Free energy of the Ising ferromagnet on the dual martini lattice

The infinite dual martini lattice has sites A and B in each cell (x,y). The bonds are A–A(1,0), A–A(0,1), A–A(1,−1), A–B, A–B(−1,0), A–B(0,−1) and their translates, where a bare letter means cell 0. Each site has a spin + or −, and δᵢⱼ is 1 for equal spins and 0 otherwise. The Boltzmann weight has a factor (4/3)^δᵢⱼ for each bond. Up to a shift of the energy's zero, that is H = −ΣJσᵢσⱼ with βJ = 0.144. Z sums these weights on a box of N sites with free boundaries. Bound p = lim (ln Z)/N, which is −βf per site.

Bounds are rounded outwards (lower ones down, upper ones up). Gaps and percentages come from the printed numbers.

Give the states +, − independent probabilities (9/13, 4/13) on A; (4/7, 3/7) on B. By Gibbs–Bogoliubov, p is at least any state's entropy plus its mean log weight, here 0.65007 + 1.65216 ln(4/3), so p ≥ 1.1253.

Order the sites by y, then x, then letter, and write the weight as a product of one factor W per site, which depends on that site and on a few earlier ones, its shield. Summing over the last site turns its W into a number R(shield), and so on backwards, so each site multiplies Z by between min R and max R. Moving a positive factor from some sites in one W to their translates in another leaves p unchanged, and can make R more even. Each site is numbered 0, and its shield 1, 2, … is the first k of its list, but always includes those before the semicolon, with which it interacts.
A: B(−1,0), A(−1,0), A(1,−1), B(0,−1), A(0,−1); A(2,−1), B(1,−1), A(3,−1), B(2,−1), A(−2,0), B(−2,0), A(4,−1)
B: A; A(2,−1), A(1,−1), B(1,−1), A(3,−1), A(−1,0), B(2,−1), B(−1,0), A(4,−1), B(3,−1), A(−2,0), B(−2,0)
Shield states are listed up to reversing all spins.

With nothing moved, only the sites that interact with site 0 matter.
A: W = (4/3)^(δ₀₁ + δ₀₂ + δ₀₃ + δ₀₄ + δ₀₅), so R(+++++) = 1024/243 + 1 = 1267/243, R(++++−) = R(+++−+) = R(++−++) = R(+−+++) = R(+−−−−) = 256/81 + 4/3 = 364/81, and otherwise R = 112/27.
B: W = (4/3)^δ₀₁, and R = 4/3 + 1 = 7/3 always.
Hence 112/27 × 7/3 ≤ e^(2p) ≤ 1267/243 × 7/3, and 1.134 ≤ p ≤ 1.250.

At k = 1, move factors from 2,5 of A to 0,3 of A; 1,2 of A to 0,1 of B and 4,5 of A to 0,1 of B.
A: W = (4/3)^(δ₀₁ + δ₀₂ + δ₀₃ + δ₀₄ + δ₀₅) · (14/13)^(δ₀₃ − δ₂₅) · (11/12)^(δ₁₂ + δ₄₅), so R(+++++) = 4.321, R(++++−) = R(+−+++) = 3.120 + 1.222 = 4.342, R(+++−+) = R(+−−−−) = 4.032, R(+++−−) = R(++−−−) = 3.639, R(++−++) = 2.466 + 1.120 = 3.586, R(++−+−) = R(+−−++) = 3.928, R(++−−+) = R(+−+−−) = 3.647, R(+−++−) = R(+−−+−) = 4.021, R(+−+−+) = R(+−−−+) = 4.330.
B: W = (4/3)^δ₀₁ · (12/11)^(2δ₀₁), and R = 192/121 + 1 = 313/121 always.
Hence, rounding outwards, 3.586 × 313/121 ≤ e^(2p) ≤ 4.343 × 313/121, and 1.113 ≤ p ≤ 1.210.

At k = 3, move factors from 2,5 of A to 0,3 of A; 3,5 of A to 0,2 of A; 1,2 of A to 0,1 of B; 1,3 of A to 0,2 of B; 1,5 of A to 0,3 of B and 4,5 of A to 0,1 of B.
A: W = (4/3)^(δ₀₁ + δ₀₂ + δ₀₃ + δ₀₄ + δ₀₅) · (21/20)^(δ₀₂ + δ₀₃ − δ₂₅ − δ₃₅) · (17/18)^(δ₁₂ + δ₁₃) · (27/28)^(δ₁₅ + δ₄₅), so R(+++++) = 4.247, R(++++−) = 3.108 + 1.189 = 4.297, R(+++−+) = 2.7184 + 1.0402 ≈ 3.759, R(+++−−) = 3.777, R(++−++) = R(+−+++) = 3.946, R(++−+−) = R(+−++−) = 3.918, R(+−−++) = 4.027, R(+−−+−) = 3.983, R(+−−−+) = 4.234, R(+−−−−) = 4.214, and otherwise R = 3.778.
B: W = (4/3)^δ₀₁ · (18/17)^(δ₀₁ + δ₀₂) · (28/27)^(δ₀₁ + δ₀₃), so R(+++) = 1.608 + 1 = 2.608, R(++−) = 1.550 + 1.037 = 2.587, R(+−+) = 1.518 + 1.059 = 2.577, R(+−−) = 1.464 + 1.098 = 2.562.
Hence, rounding outwards, 3.758 × 2.562 ≤ e^(2p) ≤ 4.298 × 2.608, and 1.132 ≤ p ≤ 1.209.

Next, arbitrary moved factors are optimized for each side separately, the lower one by a local search. The upper bound is then the Markov entropy decomposition, which replaces the entropy per site by that of a site given its shield. Gaps are relative to Δ = p − 1.1247, the gain over uniformly random states, which is 0.0410 at the midpoint of the best bounds.
k | shield states | p ≥ | p ≤ | gap/Δ | time
1 | 17 | 1.134 | 1.195 | 149% | 0.2 s
2 | 18 | 1.135 | 1.195 | 146% | 0.2 s
3 | 20 | 1.141 | 1.192 | 124% | 0.2 s
4 | 24 | 1.146 | 1.183 | 90% | 0.2 s
6 | 64 | 1.153 | 1.181 | 68% | 0.3 s
8 | 256 | 1.160 | 1.171 | 27% | 0.6 s
10 | 1,024 | 1.1631 | 1.1686 | 13% | 6 s
12 | 4,096 | 1.1644 | 1.1670 | 6.3% | 20 s

Adding B(1,−1) for B at k = 4 divides the gap by 1.4. The Bethe approximation, 1.1556, lies 21% of Δ below the best lower bound. At k = 8, the upper bound is 1.250 with nothing moved, no better with one-site factors, 1.173 with pairs, no better with triples and 1.171 with four-site factors, as with all factors.

The local distribution that attains the k = 12 upper bound has, uncertified, ⟨δᵢⱼ⟩ = 0.618, against 0.551 in the product state. With the weight (4/3)^(δᵢⱼ) changed to w^(δᵢⱼ), w = 40/33 gives p ≤ 0.9985 and w = 22/15 gives p ≤ 1.3548. As p is convex in ln w, with slope 3⟨δᵢⱼ⟩, chords to p ≥ 1.1644 prove 0.580 ≤ ⟨δᵢⱼ⟩ ≤ 0.666, averaged over bonds. For the entropy s = p − 3⟨δᵢⱼ⟩ ln(4/3) that means 0.589 ≤ s ≤ 0.667, out of ln 2 = 0.693.